Ground-state bootstrap of three planar rotors with chiral coupling

The angles φⱼ have period 2π, and nⱼ = −i ∂/∂φⱼ has no cut-off. H = n₁² + 0.5n₂² + n₃² + V, with
  V = −6 cos 2φ₁ + 0.5 sin(φ₁ − φ₃) + 0.5 sin(φ₁ − φ₂) − 6 cos 2φ₂ + 0.5 sin(φ₂ − φ₃) − 6 cos 2φ₃.
Bound the ground energy E₀ on both sides.

Bounds are rounded outwards (lower ones down, upper ones up). Gaps and growth factors come from the printed numbers.

The ground state is invariant under (φ₁, φ₂, φ₃) → (φ₁ + π, φ₂ + π, φ₃ + π) and (φ₁, φ₂, φ₃) → (−φ₃, −φ₂, −φ₁). For an angle θ, write i[H, θ] = 2κm with [θ, m] = i, and V′ = i[m, V]. The stationarity of m sin tθ is the recursion 2κt⟨m cos tθ m⟩ = ⟨V′ sin tθ⟩ − ½κt³⟨cos tθ⟩. For instance, at t = 1:
  θ = 2φ₁: κ = 4, m = 0.5n₁, V′ = 6 sin 2φ₁ + 0.25 cos(φ₁ − φ₃) + 0.25 cos(φ₁ − φ₂)
    ⟨m cos θ m⟩ = (24 − 16⟨cos 2φ₁⟩ + ⟨sin(φ₁ + φ₂)⟩ + ⟨sin(φ₁ + φ₃)⟩ − 24⟨cos 4φ₁⟩ + ⟨sin(3φ₁ − φ₃)⟩ + ⟨sin(3φ₁ − φ₂)⟩)/64
  θ = φ₁ − φ₃: κ = 2, m = 0.5n₁ − 0.5n₃, V′ = 6 sin 2φ₁ + 0.5 cos(φ₁ − φ₃) + 0.25 cos(φ₁ − φ₂) + 0.25 cos(φ₂ − φ₃) − 6 sin 2φ₃
    ⟨m cos θ m⟩ = (48⟨cos(φ₁ + φ₃)⟩ − 8⟨cos(φ₁ − φ₃)⟩ + ⟨sin(φ₁ − φ₂)⟩ + ⟨sin(φ₂ − φ₃)⟩ − 24⟨cos(3φ₁ − φ₃)⟩ + 2⟨sin(2φ₁ − 2φ₃)⟩ + ⟨sin(2φ₁ − φ₂ − φ₃)⟩ + ⟨sin(φ₁ + φ₂ − 2φ₃)⟩ − 24⟨cos(φ₁ − 3φ₃)⟩)/32

For a real periodic F, H is the local energy ε = (H exp F)/exp F plus a positive form in the operators ∂ⱼ − ∂ⱼF. Take
  F = 0.8 cos 2φ₁ − 0.1 sin(φ₁ − φ₃) − 0.1 sin(φ₁ − φ₂) + 1.2 cos 2φ₂ − 0.1 sin(φ₂ − φ₃) + 0.8 cos 2φ₃
  ∂₁F = −1.6 sin 2φ₁ − 0.1 cos(φ₁ − φ₃) − 0.1 cos(φ₁ − φ₂)
  ∂₂F = 0.1 cos(φ₁ − φ₂) − 2.4 sin 2φ₂ − 0.1 cos(φ₂ − φ₃)
  ∂₃F = 0.1 cos(φ₁ − φ₃) + 0.1 cos(φ₂ − φ₃) − 1.6 sin 2φ₃
  ε = −4.025 − 2.8 cos 2φ₁ − 0.04 sin(φ₁ + φ₂) + 0.005 cos(φ₁ − φ₃) + 0.3 sin(φ₁ − φ₃) − 0.01 cos(φ₁ − φ₂) + 0.35 sin(φ₁ − φ₂) − 3.6 cos 2φ₂ + 0.04 sin(φ₂ + φ₃) − 0.01 cos(φ₂ − φ₃) + 0.35 sin(φ₂ − φ₃) − 2.8 cos 2φ₃ + 1.28 cos 4φ₁ − 0.16 sin(3φ₁ − φ₃) − 0.16 sin(3φ₁ − φ₂) − 0.01 cos(2φ₁ − 2φ₃) − 0.01 cos(2φ₁ − φ₂ − φ₃) − 0.0075 cos(2φ₁ − 2φ₂) − 0.01 cos(φ₁ + φ₂ − 2φ₃) − 0.16 sin(φ₁ − 3φ₃) + 0.005 cos(φ₁ − 2φ₂ + φ₃) − 0.12 sin(φ₁ − 3φ₂) + 1.44 cos 4φ₂ − 0.12 sin(3φ₂ − φ₃) − 0.0075 cos(2φ₂ − 2φ₃) − 0.16 sin(φ₂ − 3φ₃) + 1.28 cos 4φ₃
A sum of squares proves ε ≥ −10.9, so E₀ ≥ −10.9.

At level L, an operator O combines products of up to L of V's exponentials, and of up to L − 1 with one nⱼ. Every state has ⟨O†O⟩ ≥ 0, and the ground state is stationary and has ⟨O†[H, O]⟩ ≥ 0 too. The least and greatest ⟨H⟩ that they allow bound E₀, by exactly checked semidefinite duals. The gap is from the lower bound to the best trial energy, relative to the zero-point energy, E₀ − min V ≈ 8.65.

L | operators | lower, from ⟨O†O⟩ alone | lower | upper | gap | seconds
1 | 16 | −10.46 | −10.20 | none | 0.094 | 0.1
2 | 106 | −9.51 | −9.410 | −7.54 | 0.0022 | 71

Trial states give E₀ ≤ −9.372 (a product state) and E₀ ≤ −9.391 (all |nⱼ| ≤ 13). With constraints left out at level 2:

restriction | lower | distance from the best trial energy grows by
no exponential multiplies an nⱼ | −9.63 | ×13
only multiples of one term's angle | −9.423 | ×1.7
no new operator uses 2φ₁ or 2φ₃ | −9.70 | ×16

The constraints bound other means too. The last two columns are uncertified.

mean of | certified at level 2, with ⟨H⟩ ≤ the trial energy | an optimum of ⟨O†O⟩ ≥ 0 at level 1 | product state
sin(φ₁ − φ₂) | [−0.074, −0.028] | −0.067 | −0.038
sin(φ₁ − φ₃) | [−0.098, −0.018] | −0.070 | −0.043

The harmonic approximation min V + ½Σω, with min V ≈ −18.042 and ω ≈ 4.90, 6.92, 6.94, gives −8.662, which is provably too high.